Ground-state bootstrap of an anharmonic well in a magnetic field

A spinless particle of unit mass and charge moves in ℝ³, with ħ = 1, in a uniform field B = 2 along z. H = ½(p − A)² + V, with A = ½B(−y, x, 0) and
  V = 0.25(x² − 3)² + 2y² + 0.25x²y² + 3(z − x/2)².
Bound the ground energy E₀ on both sides.

Bounds, including those on trial energies, are rounded outwards (lower ones down, upper ones up). Widths, growth factors and percentages come from the printed numbers, and keep two significant digits.

Expanded,
  H = 0.5p_x² + 0.5p_y² + 0.5p_z² − xp_y + yp_x + 0.25x⁴ + 0.25x²y² − 0.25x² − 3xz + 2.5y² + 3z² + 2.25.
Means are averaged over the symmetries y → −y with complex conjugation; (x, y, z) → (−x, −y, −z). The equations of motion are
  i[H, x] = p_x + y
  i[H, y] = p_y − x
  i[H, z] = p_z
  i[H, p_x] = p_y − x³ − 0.5xy² + 0.5x + 3z
  i[H, p_y] = −p_x − 0.5x²y − 5y
  i[H, p_z] = 3x − 6z
and stationarity gives
  O = xy: ⟨xp_y⟩ + ⟨yp_x⟩ − ⟨x²⟩ + ⟨y²⟩ = 0
  O = xp_x: ⟨p_x²⟩ + ⟨xp_y⟩ + ⟨yp_x⟩ − ⟨x⁴⟩ − 0.5⟨x²y²⟩ + 0.5⟨x²⟩ + 3⟨xz⟩ = 0
  O = yp_y: ⟨p_y²⟩ − ⟨xp_y⟩ − ⟨yp_x⟩ − 0.5⟨x²y²⟩ − 5⟨y²⟩ = 0
  O = zp_z: ⟨p_z²⟩ + 3⟨xz⟩ − 6⟨z²⟩ = 0
No operator lowers the ground energy, so ⟨O†[H, O]⟩ ≥ 0:
  O = x − iy: −⟨xp_y⟩ + ⟨yp_x⟩ + ⟨x²⟩ + ⟨y²⟩ + 1 ≥ 0
  O = p_x + ip_y: −⟨p_x²⟩ − ⟨p_y²⟩ + ⟨x³p_y⟩ − 0.5⟨x²yp_x⟩ + 0.5⟨xy²p_y⟩ − 0.5⟨xp_y⟩ − 5⟨yp_x⟩ − 3⟨zp_y⟩ + 1.75⟨x²⟩ + 0.25⟨y²⟩ + 2.25 ≥ 0
  O = p_x − ip_y: ⟨p_x²⟩ + ⟨p_y²⟩ − ⟨x³p_y⟩ + 0.5⟨x²yp_x⟩ − 0.5⟨xy²p_y⟩ + 0.5⟨xp_y⟩ + 5⟨yp_x⟩ + 3⟨zp_y⟩ + 1.75⟨x²⟩ + 0.25⟨y²⟩ + 2.25 ≥ 0
  O = p_x − ix: −⟨p_x²⟩ + ⟨xp_y⟩ − ⟨yp_x⟩ − ⟨x⁴⟩ − 0.5⟨x²y²⟩ + 2⟨x²⟩ + 3⟨xz⟩ + 0.25⟨y²⟩ + 0.25 ≥ 0
  O = p_z − iz: −⟨p_z²⟩ + 3⟨xz⟩ − 6⟨z²⟩ + 3.5 ≥ 0
Products of x and p are Weyl-ordered.

The lowest Landau level and V ≥ 0 give E₀ ≥ 1. With mixed moments, H equals 2.7 + 0.25x²y² + Σ v†Gv, where the positive pivots of G's Gaussian elimination show that it is a sum of squares:
  v = (x², 1), G = [0.25, −0.755; −0.755, 2.327], pivots ≈ 0.25, 0.047
    v†Gv = 0.25x⁴ − 1.51x² + 2.327
  v = (ip_z, p_y, ip_x, z, iy, x), G = [0.5, −0.07, 0, 1.14, 0, −0.482; −0.07, 0.5, −0.321, 0, −1.07, −0.5; 0, −0.321, 0.5, −0.412, 0.5, 0.567; 1.14, 0, −0.412, 3, −0.133, −1.5; 0, −1.07, 0.5, −0.133, 2.5, 1.1; −0.482, −0.5, 0.567, −1.5, 1.1, 1.26], pivots ≈ 0.50, 0.49, 0.29, 0.023, 0.025, 0.0029
    v†Gv = 0.5p_x² + 0.5p_y² + 0.5p_z² − xp_y + yp_x + 1.26x² − 3xz + 2.5y² + 3z² − 2.777
So E₀ ≥ 2.7.

By themselves, squares O†O with O above weight 2 add nothing, since their leading terms can't cancel. They count in the rows that impose both ⟨O†O⟩ ≥ 0 and ⟨O†[H, O]⟩ ≥ 0. The weights are 1 for x and y and 2 for z and each momentum. The table has the least and greatest ⟨H⟩ that the constraints allow, for all O up to a weight, from exactly checked semidefinite duals. The width between them is relative to E₀ − min V ≈ 3.78.

constraints | free moments | lower | upper | width | seconds
squares only | 15 | 2.76 | none | — | 0.1
both, weight 2 | 10 | 2.76 | 4.40 | 0.43 | 0.2
both, weight 3 | 34 | 3.67 | 4.37 | 0.19 | 0.4
both, weight 4 | 64 | 3.7809 | 3.807 | 0.0069 | 3
both, weight 5 | 146 | 3.782341 | 3.7904 | 0.0021 | 31
both, weight 6 | 236 | 3.78239433 | 3.7823993 | 1.3×10⁻⁶ | 270

A trial state with 34 oscillator states a mode gives E₀ ≤ 3.78239447. With constraints left out at weight 4, each bound's distance from the opposite end of the best interval, [3.78239433, 3.78239447], grows by the factor in brackets:

restriction | lower | upper
momenta appear in no product | 3.41 (×250) | 4.38 (×24)
no product of two momenta | 3.765 (×12) | 3.99 (×8.4)
no O above weight 2 mixes variables | 3.694 (×59) | 4.12 (×14)
⟨O†[H, O]⟩ ≥ 0 only to weight 3, stationarity kept | 3.67 (×75) | 4.37 (×24)
⟨O†O⟩ only to weight 3 | 3.760 (×15) | 3.93 (×6.0)

With ⟨H⟩ at most the trial state's energy, the constraints bound other means, beside uncertified values.

mean of | certified at weight 4 | an optimum with squares only
L = xp_y − yp_x | [2.125, 2.177] | 2.56
x² + y² | [2.575, 2.614] | 3.20
x² − y² | [2.188, 2.224] | 2.83
(x² + y²)² | [8.73, 8.90] | not fixed

The trial states (x + iy)ᵐ exp(−(x² + y²)/4v − z²/0.8) have energies
  m = 0: 0.25/v + 3.475 + 2.25v + v² ≤ 5.074 at v = 0.3
  m = 1: 0.5/v + 2.475 + 4.5v + 3v² ≤ 5.756 at v = 0.28
At B = 0, weight 4 and a trial state put the ground energy in [3.5348, 3.5381], so the diamagnetic shift is in [0.24429, 0.24760]. Keeping the zero-field state adds B²⟨x² + y²⟩/8 ≈ 1.24, which is 400% above the shift's upper bound. In other fields, at weight 4:

B | E₀ | ⟨xp_y − yp_x⟩
1 | [3.602, 3.639] | [0.95, 1.09]
3 | [4.033, 4.058] | [3.35, 3.51]
4 | [4.341, 4.359] | [4.71, 4.83]